Free energy of the two-species Widom–Rowlinson gas on a two-dimensional net with coordination 4 and 5

The infinite net has sites A, B and C in each cell (x,y). The bonds are A–A(0,1), A–B, A–C, A–C(1,−1), B–B(0,1), B–C, B–C(−1,0) and their translates, where a bare letter means cell 0. Each site is empty (0, with n = 0) or holds a particle a or b (n = 1). cᵢⱼ is 1 for two particles of different species and otherwise 0. The Boltzmann weight has a factor (1 − cᵢⱼ) for each bond and 2^nᵢ for each site. Z sums these weights on a box of N sites with free boundaries. Bound p = lim (ln Z)/N, which is −βf per site.

Bounds are rounded outwards (lower ones down, upper ones up). Gaps and percentages come from the printed numbers.

Give the states 0, a, b independent probabilities (1/3, 2/3, 0) on every site, which breaks no exclusion. By Gibbs–Bogoliubov, p is at least any state's entropy plus its mean log weight, here 0.63651 + (2/3) ln 2, so p ≥ 1.0986.

Order the sites by y, then x, then letter, and write the weight as a product of one factor W per site, which depends on that site and on a few earlier ones, its shield. Summing over the last site turns its W into a number R(shield), and so on backwards, so each site multiplies Z by between min R and max R. Moving a positive factor from some sites in one W to their translates in another leaves p unchanged, and can make R more even. Each site is numbered 0, and its shield 1, 2, … is the first k of its list, but always includes those before the semicolon, with which it interacts.
A: C(1,−1), A(0,−1); C(−1,0), B(0,−1), B(1,−1), A(−1,0), A(1,−1), C(2,−1)
B: A, C(−1,0), B(0,−1); A(−1,0), B(1,−1), B(−1,0), A(1,−1), C(2,−1)
C: B, A; A(−1,0), B(1,−1), B(−1,0), A(1,−1), C(2,−1), B(2,−1)
Shield states are listed up to permuting the species. States that break an exclusion within the shield cannot occur, and are left out.

With nothing moved, only the sites that interact with site 0 matter.
A: W = (1 − c₀₁)(1 − c₀₂) · 2^n₀, so R(00) = 1 + 2×2 = 5, R(0a) = R(a0) = R(aa) = 1 + 2 = 3, R(ab) = 1.
B: W = (1 − c₀₁)(1 − c₀₂)(1 − c₀₃) · 2^n₀, so R(000) = 1 + 2×2 = 5, R(0ab) = R(a0b) = R(aab) = R(ab0) = R(aba) = R(abb) = 1, and otherwise R = 3.
C: With the exclusion already obeyed on 1–2, W = (1 − c₀₁)(1 − c₀₂) · 2^n₀, so R(00) = 1 + 2×2 = 5, R(0a) = R(a0) = R(aa) = 1 + 2 = 3.
Hence 1 × 1 × 3 ≤ e^(3p) ≤ 5 × 5 × 5, and 0.366 ≤ p ≤ 1.610.

At k = 2, move factors from 2 of A to 0 of A; 2 of C to 0 of A; 1 of C to 0 of B and 1,2 of C to 0,1 of B.
A: W = (1 − c₀₁)(1 − c₀₂) · 2^n₀ · (3/5)^(2n₀ − n₂), so R(00) = 1 + 2×18/25 = 61/25, R(0a) = R(aa) = 5/3 + 6/5 = 43/15, R(a0) = 1 + 18/25 = 43/25, R(ab) = 5/3.
B: W = (1 − c₀₁)(1 − c₀₂)(1 − c₀₃) · 2^n₀ · (3/5)^(n₀ − n₀n₁), so R(000) = 1 + 2×6/5 = 17/5, R(00a) = R(0a0) = R(0aa) = 1 + 6/5 = 11/5, R(a00) = R(a0a) = R(aa0) = R(aaa) = 1 + 2 = 3, and otherwise R = 1.
C: With the exclusion already obeyed on 1–2, W = (1 − c₀₁)(1 − c₀₂) · 2^n₀ · (5/3)^(n₁ − n₁n₂ + n₂), and R = 1 + 2×2 = 5 always.
Hence 5/3 × 1 × 5 ≤ e^(3p) ≤ 43/15 × 17/5 × 5, and 0.706 ≤ p ≤ 1.296.

At k = 3, move factors from 2 of A to 0 of A; 3 of B to 0 of B; 2 of C to 0 of A; 1 of C to 0 of B; 1,2 of C to 0,1 of B and 1,2 of B to 0,3 of A.
A: W = (1 − c₀₁)(1 − c₀₂) · 2^n₀ · (2/3)^(n₀ − n₂) · (3/5)^(c₀₃ + n₀), so R(000) = 13/5, R(00a) = 57/25, R(0ab) = R(aab) = 111/50, R(a00) = R(a0a) = 9/5, R(a0b) = 1 + 12/25 = 37/25, R(ab0) = R(aba) = R(abb) = 3/2, and otherwise R = 27/10.
B: W = (1 − c₀₁)(1 − c₀₂)(1 − c₀₃) · 2^n₀ · (3/5)^(−c₁₂ + 2n₀ − n₀n₁ − n₃), so R(000) = 61/25, R(00a) = R(0aa) = 43/15, R(0a0) = 43/25, R(a00) = R(aa0) = 11/5, R(a0a) = R(aaa) = 5/3 + 2 = 11/3, R(aba) = R(abb) = 25/9, and otherwise R = 5/3.
C: With the exclusion already obeyed on 1–2, W = (1 − c₀₁)(1 − c₀₂) · 2^n₀ · (5/3)^(n₁ − n₁n₂ + n₂), and R = 1 + 2×2 = 5 always.
Hence 37/25 × 5/3 × 5 ≤ e^(3p) ≤ 27/10 × 11/3 × 5, and 0.837 ≤ p ≤ 1.301.

Next, arbitrary moved factors are optimized for each side separately, the lower one by a local search. The upper bound is then the Markov entropy decomposition, which replaces the entropy per site by that of a site given its shield. Gaps are relative to Δ ≈ 1.11, the midpoint of the best bounds.
k | shield states | p ≥ | p ≤ | gap/Δ | time
2 | 23 | 1.101 | 1.231 | 12% | 0.3 s
3 | 39 | 1.102 | 1.165 | 5.7% | 0.3 s
4 | 96 | 1.103 | 1.147 | 4.0% | 0.4 s
5 | 243 | 1.103 | 1.133 | 2.7% | 0.7 s
6 | 547 | 1.103 | 1.125 | 2.0% | 2 s
7 | 1,356 | 1.103 | 1.121 | 1.6% | 6 s
8 | 3,722 | 1.103 | 1.117 | 1.3% | 50 s

Adding C(−1,0) for A and A(−1,0) for C at k = 3 divides the gap by 2.1, while adding A(1,−1) for A, A(1,−1) for B and C(2,−1) for C at k = 7 removes 18% of it. The table's best lower bound uses factors that break the symmetry as the product state does. The symmetric ones found give only 1.001. The Bethe approximation, 1.1040, is not excluded by the bounds. At k = 6, the upper bound is 1.610 with nothing moved, 1.271 with one-site factors, 1.156 with pairs, 1.128 with triples and 1.125 with four-site factors, as with all factors.

The local distribution that attains the k = 8 upper bound has, uncertified, ⟨nᵢ⟩ = 0.625, against 0.667 in the product state. With the weight 2^(nᵢ) changed to w^(nᵢ), w = 3/2 gives p ≤ 0.949 and w = 8/3 gives p ≤ 1.308. As p is convex in ln w, with slope ⟨nᵢ⟩, chords to p ≥ 1.103 prove 0.53 ≤ ⟨nᵢ⟩ ≤ 0.72, averaged over sites. For the entropy s = p − ⟨nᵢ⟩ ln(2) that means 0.60 ≤ s ≤ 0.75, out of ln 3 = 1.099.